SU(2) electrons at fillings 1/5, 9/10 and 11/10 of the n = 2 Landau level, with Rytova–Keldysh screening

Electrons with two degenerate flavours on the infinite plane are confined to the n = 2 Landau level, with ν particles per flux quantum. Lengths are in magnetic lengths ℓ, and energies in e²/ℓ. The sheet is polarizable, with screening length 1.5. The pair potential is v(r) = ∫₀^∞ exp(−z) dz/√(r² + 2.25z²), with transform v̂(k) = 2π/(k(1 + 1.5k)). The level's form factor is F = 1 − x + (1/8)x², with x = k². We bound ε, the least interaction energy per particle less the uniform mean field, over all flavour states, in this projected model.

Bounds are rounded outwards: lower ones and their terms down, and upper ones (the trial states' energies) up. Gaps and percentages come from the printed numbers.

The guiding centres Rⱼ have a structure factor s = ⟨|Σⱼ exp(ik·Rⱼ)|²⟩/N ≥ 0, averaged over angles and without the mean density's peak. Write x = k² and [f] = ∫s f exp(−x/2) dx. A particle has on average aₘ = 2ν − 2(−1)ᵐ + [Lₘ] ≥ 0 partners of relative angular momentum m, with Laguerre's Lₘ(x). Swapping a pair's flavours gives −(−1)ᵐ, so the SU(2) generators' structure factor, also nonnegative, has moments [Lₘ]′ = 3 − (3/2)aₘ for even m and −3 + (1/2)aₘ for odd m. Pairs of holes can't be negative in number either, so aₘ ≥ 12 − 12/ν for odd m and 4 − 4/ν for even m. With U = (1 − x + (1/8)x²)² v̂/(4π), ε = ε₀ + [U]/2, where ε₀ = −½∫U exp(−x/2) dx = −0.2132221, rounded down. Since s ≥ 0, any W ≤ U has [W] ≤ [U], and any Y ≥ 0 has [Y] ≥ 0. A certificate is a W whose moment the constraints bound from below. Interval arithmetic proves each inequality for all x > 0.

ν = 1/5.
W = 0.02425L₀ + 0.010935L₂ + 0.009035L₃ + 0.016315L₄ + 0.00683L₅ + 0.00243L₆ + 0.00066L₇ = 0.070455 − 0.167585x + 0.25454x²/2 − 0.214295x³/6 + 0.110015x⁴/24 − 0.03527x⁵/120 + 0.00705x⁶/720 − 0.00066x⁷/5040 ≤ U
Y = 0.00002L₀ + 0.00001L₂ − 0.00001L₃ + 0.00001L₄ = 0.00003 − 0.00003x + 0.00004x²/2 − 0.00003x³/6 + 0.00001x⁴/24 ≥ 0

x | 0.5 | 1.3 | 1.9 | 4.7 | 6.6 | 10.6 | 15
U | 0.09684 | 0.00127 | 0.02381 | 0.04780 | 0.00096 | 0.5157 | 3.783
W | 0.01429 | 0.00126 | 0.01942 | 0.04773 | −0.00487 | 0.5153 | 3.680
Y | 0.00002 | 0.00002 | 0.00002 | 0.00002 | 0.00006 | 0.00126 | 0.00830

So [W] − [Y]′ = 0.07466 − 0.14091ν + 0.02428a₀ + 0.01095a₂ + 0.00904a₃ + 0.01633a₄ + 0.00683a₅ + 0.00243a₆ + 0.00066a₇, and ε ≥ −0.21323 + 0.02323 = −0.19000.

ν = 9/10.
W = 0.004943L₀ + 0.003284L₂ + 0.004985L₄ + 0.000073L₇ = 0.013285 − 0.027019x + 0.034727x²/2 − 0.022495x³/6 + 0.00754x⁴/24 − 0.001533x⁵/120 + 0.000511x⁶/720 − 0.000073x⁷/5040 ≤ U

x | 0.5 | 1.2 | 1.3 | 2 | 5.3 | 6.8 | 10 | 15
U | 0.09684 | 0.00007 | 0.00127 | 0.02832 | 0.03034 | 0.00002 | 0.3372 | 3.783
W | 0.00367 | 0.00001 | 0.00012 | 0.00337 | 0.00816 | 0.00001 | 0.1593 | 2.674

So [W] = 0.026278 − 0.02657ν + 0.004943a₀ + 0.003284a₂ + 0.004985a₄ + 0.000073a₇, and ε ≥ −0.21323 + 0.00118 = −0.21205.

ν = 11/10. Use the same certificate.

So [W] = 0.001935 + 0.004943(a₀ − 4/11) + 0.003284(a₂ − 4/11) + 0.004985(a₄ − 4/11) + 0.000073(a₇ − 12/11), and ε ≥ −0.213223 + 0.000967 = −0.212256.

Upper bounds come from Hartree–Fock states with full flavours and one partly filled. Uniform occupation f of a flavour gives its particles fε₀.

State | ν = 1/5 | ν = 9/10 | ν = 11/10
uniform occupation | −0.0426 | −0.1918 | −0.19577
stripes | −0.1614 (period 6.4) | −0.2048 (period 7.5) | −0.20635 (period 7.5)
triangular Wigner crystal | −0.1759 | −0.2077 (of holes) | −0.20877
triangular crystal of 2-particle bubbles | −0.1699 | −0.2025 (of holes) | −0.20452
triangular crystal of 3-particle bubbles | −0.1400 | – | –

Optimized lower bounds follow, first from the pair constraints up to a given m, and last with one group of them left out.

Constraints | ν = 1/5 | ν = 9/10 | ν = 11/10 | Time
s ≥ 0 alone | −0.2133 | −0.2133 | −0.21323 | –
m ≤ 1 | −0.2133 | −0.2133 | −0.21323 | 0.2 s
m ≤ 3 | −0.2133 | −0.2133 | −0.21323 | 0.2 s
m ≤ 5 | −0.1933 | −0.2126 | −0.21267 | 0.2 s
m ≤ 7 | −0.1899 | −0.2121 | −0.21226 | 0.2 s
m ≤ 11 | −0.1897 | −0.2121 | −0.21225 | 0.3 s
m ≤ 15 | −0.1897 | −0.2121 | −0.21225 | 0.4 s
m ≤ 19 | −0.1896 | −0.2121 | −0.21225 | 0.6 s
m ≤ 19 without aₘ ≥ 0 | −0.2133 | −0.2133 | −0.21225 | –
m ≤ 19 without the flavour channel | −0.1896 | −0.2121 | −0.21225 | –
m ≤ 19 without hole pairs | – | – | −0.21323 | –

With gaps relative to the best trial energy:
At ν = 1/5, −0.1896 ≤ ε ≤ −0.1759 (7.8%); at maximal polarization, the pair constraints of the one partly filled flavour give ε ≥ −0.1895.
At ν = 9/10, −0.21205 ≤ ε ≤ −0.2077 (2.1%); at maximal polarization, the pair constraints of the one partly filled flavour give ε ≥ −0.2084.
At ν = 11/10, −0.21225 ≤ ε ≤ −0.20877 (1.7%); at maximal polarization, the pair constraints of the one partly filled flavour give ε ≥ −0.20924.

The first amplitudes at the relaxations' optima are uncertified, and 0 means under 0.0005.

m | 0 | 1 | 2 | 3 | 4 | 5 | 6 | 7
pseudopotential Vₘ | 0.355 | 0.298 | 0.283 | 0.258 | 0.246 | 0.220 | 0.201 | 0.186
ν = 1/5: aₘ with pair constraints | 0 | 0.16 | 0 | 0 | 0 | 0 | 0 | 0
in the best trial state | 0 | 0.01 | 0 | 0.17 | 0 | 0.71 | 0 | 1.39
ν = 9/10: aₘ with pair constraints | 0 | 3.61 | 0 | 3.48 | 0 | 2.18 | 3.02 | 0
in the best trial state | 0 | 3.56 | 0 | 3.56 | 0 | 3.56 | 0 | 3.56
ν = 11/10: aₘ with pair constraints | 0.36 | 4.04 | 0.36 | 3.94 | 0.36 | 2.88 | 2.84 | 1.09